The order of the low levels of Be₂H⁷⁺ (isosceles triangle with apex angle 90°, R = 0.5 bohr)

Two electrons move in the continuum around fixed nuclei: Be(1) and Be(2) are each a distance R from H, at an angle of 90°, where R = 0.5. In atomic units Ĥ = h₁ + h₂ + 1/r₁₂, with h = −∇²/2 − 4/r_Be(1) − 1/r_H − 4/r_Be(2). Energies omit the nuclear repulsion, 2·4/0.5 + 16/0.707 ≈ 38.63. The point group is C2v, with Be(1) at (0, 0.35, −0.04), H at (0, 0, 0.31) and Be(2) at (0, −0.35, −0.04). Levels are numbered 1¹A₁, 2¹A₁, … in each sector. How much of their order can be proved?

Bounds are rounded outwards (lower ones down, upper ones up). Gaps come from the printed numbers.

The states of h below −3.6 are counted by the eigenvalues above 1 of its Birman–Schwinger kernel. Expanding that in 1518 Sturmians, with a bound on the rest, shows that eigenvalue number 14 is at most 0.94, so there are only 13: 6×a₁ + 3×b₂ + 3×b₁ + a₂. Gaussian orbitals |i⟩ approximate those, and 3×a₁ + 2×b₂ + a₂ + b₁ more allow for correlation. Bounds on their residuals prove h ≥ Σ eᵢ|i⟩⟨i| − 3.6(1 − P), where P projects on all 20. These are the main ones used below, with their radius about the centre of charge, their mean inverse distance from each kind of centre (which shows where they sit) and their e:

orbital | √⟨r²⟩ | ⟨1/r_Be(1)⟩ | ⟨1/r_H⟩ | e
1a₁ | 0.451 | 2.86 | 2.32 | −17.220
1b₂ | 0.559 | 2.95 | 1.79 | −12.956
2a₁ | 0.774 | 1.50 | 2.00 | −8.089
1b₁ | 0.815 | 1.43 | 1.43 | −7.668
3a₁ | 1.2 | 1.15 | 1.10 | −6.256
4a₁ | 1.0 | 1.34 | 1.22 | −5.203
2b₂ | 1.4 | 1.06 | 0.91 | −4.921
3b₂ | 1.2 | 1.04 | 1.00 | −4.632
1a₂ | 1.2 | 1.03 | 0.95 | −4.580

Without repulsion a configuration has its bare energy, the sum of its e. A state with an electron outside P is only known to lie above −17.220 − 3.6 = −20.820, a ceiling on every bound from these orbitals. Bazley's projection restores part of the repulsion: by Cauchy–Schwarz, 1/r₁₂ is at least the operator that is (Q r₁₂ Q)⁻¹ on a set Q of configurations and 0 elsewhere, so that replacement lowers every level. Here Q holds all 400 products, and the true Ĥ in the same space gives upper bounds (7.8 s). Each gap is relative to the level's distance below the one-electron ion at −17.219.

level | leading configuration (uncertified) | its bare energy | lower | upper | gap
1¹A₁ | (1a₁)² 99% | −17.220 − 17.220 = −34.440 | −32.411 | −32.277 | 0.89%
1³B₂ | 1a₁ 1b₂ over 99% | −17.220 − 12.956 = −30.176 | −28.821 | −28.794 | 0.23%
1¹B₂ | 1a₁ 1b₂ 99% | −17.220 − 12.956 = −30.176 | −27.812 | −27.553 | 2.5%
2¹A₁ | (1b₂)² 86% | −12.956 − 12.956 = −25.912 | −24.121 | −23.957 | 2.4%
1³A₁ | 1a₁ 2a₁ over 99% | −17.220 − 8.089 = −25.309 | −24.056 | −24.019 | 0.54%
3¹A₁ | 1a₁ 2a₁ 87% | −17.220 − 8.089 = −25.309 | −23.808 | −23.678 | 2.0%
1³B₁ | 1a₁ 1b₁ 99% | −17.220 − 7.668 = −24.888 | −23.673 | −23.636 | 0.58%
1¹B₁ | 1a₁ 1b₁ 98% | −17.220 − 7.668 = −24.888 | −23.481 | −23.379 | 1.7%
2³A₁ | 1a₁ 3a₁ over 99% | −17.220 − 6.256 = −23.476 | −22.529 | −22.502 | 0.51%
4¹A₁ | 1a₁ 3a₁ 98% | −17.220 − 6.256 = −23.476 | −22.412 | −22.330 | 1.6%
3³A₁ | 1a₁ 4a₁ over 99% | −17.220 − 5.203 = −22.423 | −21.384 | −21.298 | 2.1%
2³B₂ | 1a₁ 2b₂ 98% | −17.220 − 4.921 = −22.141 | −21.321 | −21.285 | 0.89%
5¹A₁ | 1a₁ 4a₁ 97% | −17.220 − 5.203 = −22.423 | −21.298 | −21.130 | 4.3%
2¹B₂ | 1a₁ 2b₂ 98% | −17.220 − 4.921 = −22.141 | −21.261 | −21.188 | 1.8%
3³B₂ | 1a₁ 3b₂ 98% | −17.220 − 4.632 = −21.852 | −20.961 | −20.899 | 1.7%
3¹B₂ | 1a₁ 3b₂ 95% | −17.220 − 4.632 = −21.852 | −20.956 | −20.888 | 1.9%
1³A₂ | 1a₁ 1a₂ 99% | −17.220 − 4.580 = −21.800 | −20.914 | −20.852 | 1.7%
1¹A₂ | 1a₁ 1a₂ 97% | −17.220 − 4.580 = −21.800 | −20.906 | −20.837 | 1.9%

The same calculation puts every other level at −20.820 or above, so exactly 10·1 + 8·3 = 34 states lie lower, counting each level's spin and spatial degeneracy. The proved order is 1¹A₁ < 1³B₂ < 1¹B₂ < {2¹A₁, 1³A₁} < 3¹A₁ < 1³B₁ < 1¹B₁ < 2³A₁ < 4¹A₁ < {3³A₁, 2³B₂, 5¹A₁, 2¹B₂} < {3³B₂, 3¹B₂, 1³A₂, 1¹A₂}, with chains of overlapping enclosures in braces. Within braces, 3³A₁ and 2³B₂ lie below 2¹B₂.

Separate Temple–Lehmann bounds with correlated Gaussians narrow 1¹A₁ to [−32.2842269, −32.2842126], 1³B₂ to [−28.7955876, −28.7955731] and 1¹B₂ to [−27.5707314, −27.5707002].

Where one configuration makes up at least half of both a triplet and a singlet of the same symmetry, the best of these enclosures test Hund's rule. The means are those of the pure configuration in each spin:

configuration | levels | ⟨r₁₂⟩ | ⟨1/r₁₂⟩ | singlet − triplet | lower level
1a₁ 1b₂ | 1³B₂, 1¹B₂ | 0.810, 0.494 | 1.40, 2.74 | [1.2248417, 1.2248874] | triplet
1a₁ 2a₁ | 1³A₁, 3¹A₁ | 0.885, 0.772 | 1.32, 1.69 | [0.211, 0.378] | triplet
1a₁ 1b₁ | 1³B₁, 1¹B₁ | 0.912, 0.812 | 1.28, 1.59 | [0.155, 0.294] | triplet
1a₁ 3a₁ | 2³A₁, 4¹A₁ | 1.17, 1.15 | 0.993, 1.19 | [0.090, 0.199] | triplet
1a₁ 4a₁ | 3³A₁, 5¹A₁ | 1.05, 1.04 | 1.14, 1.30 | [0.000, 0.254] | undecided
1a₁ 2b₂ | 2³B₂, 2¹B₂ | 1.37, 1.36 | 0.872, 0.983 | [0.024, 0.133] | triplet
1a₁ 3b₂ | 3³B₂, 3¹B₂ | 1.23, 1.22 | 0.974, 1.04 | [−0.057, 0.073] | undecided
1a₁ 1a₂ | 1³A₂, 1¹A₂ | 1.22, 1.22 | 0.971, 1.03 | [−0.054, 0.077] | undecided